Delsarte–Yudin bounds for 88 particles on the sphere S⁷ with the Riesz repulsion 1/r¹²

N = 88 classical particles lie on the unit sphere in ℝ⁸, and r is the chord between two. The energy E sums 1/r¹² over all 3828 pairs, and E₀ is its minimum.

Bounds are rounded outwards (lower ones down, upper ones up). Gaps come from the printed bounds, and shares of the gap are rounded so that they add up.

With t = x·y = 1 − r²/2, a pair has f(t) = 1/(2 − 2t)⁶. The zonal polynomials of S⁷ are P₁ = t, P₂ = (8t² − 1)/7, P₃ = (10t³ − 3t)/7, P₄ = (40t⁴ − 20t² + 1)/21, P₅ = (56t⁵ − 40t³ + 5t)/21, P₆ = (896t⁶ − 840t⁴ + 180t² − 5)/231, … By the addition theorem, each structure factor S_k = 1 + (1/44) Σ_pairs P_k(t) is a sum of squares. For h = Σ c_k P_k,
E = 3872 c₀ − 44 h(1) + Σ_pairs (f − h) + 44 Σ_(k≥1) c_k S_k,
so E₀ ≥ 3872 c₀ − 44 h(1) if h ≤ f and c₁, c₂, … ≥ 0.

Where should h touch f? The uniform moments are ⟨t^j⟩ = 0, 1/8, 0, 3/80, 0, 1/64, … If S₁ to S_m vanished, a particle's 87 partners would have Σ t^j = 88⟨t^j⟩ − 1 = −1, 10, −1, 23/10, −1, 3/8, … up to j = m. Rule m, the Gauss or Radau quadrature for these sums, puts w partners at each root t of a polynomial. As f's derivatives are nonnegative, its Hermite interpolant there is an h ≤ f. Each has c_k ≥ 0, and proves E₀ ≥ 44 Σ w f. The last column is the rule's own 1 + Σ w P_(m+1)(t), which no real configuration can make negative. All entries are calculated from the unrounded t and w.
m | polynomial | t (w) | f(t) | lower bound | S_(m+1)
1 | 87t + 1 | −0.011 (87) | 0.01459 | 55 | −11
2 | (t + 1)(86t − 9) | −1 (9.15), 0.105 (77.85) | 0.0002441, 0.03033 | 103 | −12
3 | 79t² + 7t − 9 | −0.385 (39.31), 0.296 (47.69) | 0.002216, 0.1285 | 273 | −2.0
4 | (t + 1)(90t² − 4t − 9) | −1 (1.42), −0.295 (45.12), 0.339 (40.46) | 0.0002441, 0.003316, 0.1877 | 340.7 | −0.91
5 | 110t³ + 70t² − 19t − 7 | −0.754 (4.85), −0.238 (44.72), 0.355 (37.43) | 0.0005375, 0.004343, 0.2171 | 366.1 | 2.3
At m = 6, the rule has a root outside (−1, 1). Rule 5 has S₇ = 2.1, S₈ = −0.063, S₉ = 0.57, S₁₀ = 1.4, S₁₁ = 1.1.

For an explicit h of degree 5, round the nodes to −0.75, −0.75, −0.25, −0.25, 0.35, 0.35 (doubled where h is tangent). Calculated unrounded and shown to 4 decimals, f's divided differences are
order 0: 0.0005, 0.0005, 0.0041, 0.0041, 0.2072, 0.2072
order 1: 0.0019, 0.0071, 0.0197, 0.3385, 1.9124
order 2: 0.0105, 0.0251, 0.5313, 2.6232
order 3: 0.0293, 0.4602, 3.4865
order 4: 0.3918, 2.7511
order 5: 2.1449
h = 0.0005 + 0.0019(t + 0.75) + 0.0105(t + 0.75)² + 0.0293(t + 0.75)²(t + 0.25) + 0.3918(t + 0.75)²(t + 0.25)² + 2.1449(t + 0.75)²(t + 0.25)²(t − 0.35)
= −0.0007 − 0.0142t + 0.3725t² + 2.2606t³ + 3.9308t⁴ + 2.1449t⁵
= 0.1933 + 0.9321 P₁ + 2.0457 P₂ + 2.6549 P₃ + 2.0637 P₄ + 0.8043 P₅.
Here f − h = (t + 0.75)²(t + 0.25)²(t − 0.35)² f⁽⁶⁾(ξ)/720 ≥ 0, h(1) = 8.694 and E₀ ≥ 365.

Rule 5 violates S₈ ≥ 0. Linear programs go further, with h ≤ f proved in interval arithmetic.
degree | k > 5 held at S_k ≈ 0 | nearest shells t (w) with w ≥ 0.01, uncertified | lower bound | next S_k ≤ −0.002 (k ≤ 20) | seconds
8 | 8 | −0.746 (4.91), −0.237 (44.65), 0.355 (37.4) | 366.3 | – | 0.06

The best of 873 numerical descents has, numerically, 26 kinds of site, with t from −1 to 0.502. Its verified energy gives 366.3 ≤ E₀ ≤ 418.3. Relative to the upper bound, the gap is 87% at degree 1, 75% at 2, 35% at 3, 19% at 4, 12% at 5 and 12% at 8.

Of the remaining gap of 52.0, Σ (f − h) supplies 87.6% (all shares are uncertified, and from unrounded values). Here the trial's pairs are assigned to the relaxed optimum's nearest shell in t:
r | partners, relaxed | partners, trial | share of gap
1.136 | 37.4 | 40.23 | 70.6%
1.573 | 44.6 | 45.36 | 16.8%
1.869 | 4.91 | 0.41 | 0.2%
2.000 | 0.044 | 1 | under 0.1%
The S_k supply 12.4%. Forbidding P_k at degree 8 adds the last column to the relative gap. A 0 means zero within the solvers' tolerance.
k | c_k | relaxed S_k | trial S_k | share of gap | loss
1 | 0.947 | 0 | 0 | 0% | 86%
2 | 2.09 | 0 | 0.0022 | 0.4% | 74%
3 | 2.71 | 0 | 0 | 0% | 60%
4 | 2.12 | 0 | 0.012 | 2.1% | 22%
5 | 0.814 | 0 | 0 | 0% | 6.0%
6 | 0 | 2.3 | 3.2 | 0% | 0
7 | 0 | 2.0 | 0 | 0% | 0
8 | 0.0703 | 0 | 1.7 | 9.9% | 0.045%

No slack term can exceed the gap, so a ground state has every r ≥ 0.71 (by interval bounds on the last f − h; the trial's least is 0.998).